How a Zeeman field on C4 polarizes the rest of 3-borylthiophene

3-Borylthiophene, C₄H₅BS, is the planar ring S–CH–C(BH₂)–CH–CH, numbered 1 to 5 in that order, with B6 on C3. The ring atoms lie on a circle in the yz plane, with z pointing from its centre to S1 and numbers increasing from +z towards +y, and outside bonds are radial (120° angles within substituents). It has S1–C2 = 1.70, C2–C3 = 1.40, C3–C4 = 1.44, C4–C5 = 1.38, C5–S1 = 1.72, C3–B6 = 1.54, C–H = 1.09 and B–H = 1.19 Å. Ĥ is the Coulomb Hamiltonian of 6 π electrons (44 more are frozen) in 6 orbitals: π₁² π₂² π₃² of Hartree–Fock (RHF) in cc-pVDZ, and the 3 virtual π combinations closest to the STO-3G space. Its rounded integrals define a finite-basis problem, not the continuum one. Energies are in Eh, with totals counted from E(RHF) = −576.570 Eh. The Fock levels are π₁ −0.527 (33% on S1), π₂ −0.349 (50% on S1), π₃ −0.336 (38% on C5), π₄ 0.162 (48% on B6), π₅ 0.245 (35% on C5) and π₆ 0.402 (41% on C3). Percentages are uncertified weights of orbitals on atoms and, below, of vectors in excitations i → a of the RHF determinant (only the largest are listed).

ψ is the lowest of 175 ¹A′ states (in Cs), with energy E₀. Let O_b be the π spin S_z on atom b, in Löwdin-orthogonalized projections of the valence STO-3G functions. Adding −εO_a to Ĥ, where a is C4, changes ⟨O_b⟩ by εR_b to first order. Bound R_b, first when b is C2. Bounds are rounded outwards. Widths are taken from the printed bounds; other table entries, intermediate steps and diagnostics use unrounded values.

As an exception, the self-response's ratio to the uncoupled one comes from the printed numbers. Its range is rounded outwards.

R_b = 2⟨f|K⁻¹|g⟩, where K = Ĥ − E₀, and f and g are O_aψ and O_bψ, both triplets. An untimed diagonalization, then verified, supplies ψ and the gap in K ⪰ Δ for each symmetry in which f has a part:
symmetry | states | lowest state | Δ | f consists of | ‖f‖ | ‖g‖ | ⟨f, g⟩
³A′ | 189 | 58% π₃ → π₄ | 0.186 | 21% π₃ → π₅ and 20% π₂ → π₅ | 0.3981 | 0.4001 | 0.0109

For any x and y, with residuals r = f − Kx and s = g − Ky, J = ⟨f, y⟩ + ⟨x, s⟩ is off by ⟨r|K⁻¹|s⟩. As ‖2K⁻¹ − 1/Δ‖ ≤ 1/Δ, R_b lies in 2J + (⟨r, s⟩ ± ‖r‖‖s‖)/Δ (Barnsley–Robinson). With x = y = 0 this is (0.01093 ± 0.3981×0.4001)/0.186 ≈ [−0.80, 0.92]. Taking x = f/ω, with f's mean excitation energy ω = 0.288, and y likewise, gives 0.1737 + (0.006647 ± 0.1560×0.1706)/0.186 ≈ [0.06, 0.36]. Later rows make J stationary in larger spaces: the span of O_cψ over all atoms c, or excitations of the determinant. Widths are relative to the uncertified R_b = 0.222.
x and y | dimension | ms | 2J | centre shift | ± | R_b | relative width | R_a
x = y = 0 | 0 | 2 | 0 | 0.059 | 0.856 | [−0.80, 0.92] | 775% | [0.00, 1.71]
x ∝ f, y ∝ g | 1 | 2 | 0.174 | 0.036 | 0.143 | [0.06, 0.36] | 135% | [1.10, 1.37]
span of all O_cψ | 5 | 2 | 0.199 | 0.038 | 0.106 | [0.13, 0.35] | 99% | [1.15, 1.34]
singles | 9 | 2 | 0.202 | 0.093 | 0.464 | [−0.17, 0.76] | 419% | [1.02, 1.87]
up to doubles | 54 | 2 | 0.159 | 0.147 | 0.38 | [−0.08, 0.69] | 347% | [1.07, 1.78]
up to triples | 135 | 3 | 0.22182 | 0.00093 | 0.00392 | [0.2188, 0.2267] | 3.6% | [1.2132, 1.2181]
up to quadruples | 180 | 3 | 0.222075 | −0.000138 | 0.000369 | [0.22156, 0.22231] | 0.34% | [1.21375, 1.21430]

The 5 vectors made from the correlated ψ give an interval 3.5 times narrower than the 54 excitations of the determinant.

For all atoms, beside the uncertified sum over uncoupled RHF orbitals:
b | bonds from C4 | ⟨f, g⟩ | uncoupled | x ∝ f, y ∝ g | span of all O_cψ | up to quadruples | first of all the trial spaces to fix the sign
C4 | 0 | 0.1585 | 0.363 | [1.10, 1.37] | [1.15, 1.34] | [1.21375, 1.21430] | x ∝ f, y ∝ g
C3 | 1 | −0.0415 | −0.066 | [−0.42, −0.16] | [−0.38, −0.21] | [−0.28117, −0.28061] | x ∝ f, y ∝ g
C5 | 1 | −0.1191 | −0.251 | [−1.17, −0.91] | [−1.16, −0.97] | [−1.04085, −1.04027] | x ∝ f, y ∝ g
S1 | 2 | −0.0054 | −0.031 | [−0.13, 0.00] | [−0.118, −0.022] | [−0.06789, −0.06703] | span of all O_cψ
C2 | 2 | 0.0109 | −0.003 | [0.06, 0.36] | [0.13, 0.35] | [0.22156, 0.22231] | x ∝ f, y ∝ g
B6 | 2 | −0.0035 | −0.012 | [−0.083, 0.003] | [−0.071, −0.028] | [−0.04748, −0.04662] | span of all O_cψ

Alternation of the sign with the number of bonds provably fails at S1 and B6. The uncoupled estimate has the wrong sign at C2. By the best bounds on R_a, the self-response is 3.34 to 3.35 times the uncoupled one.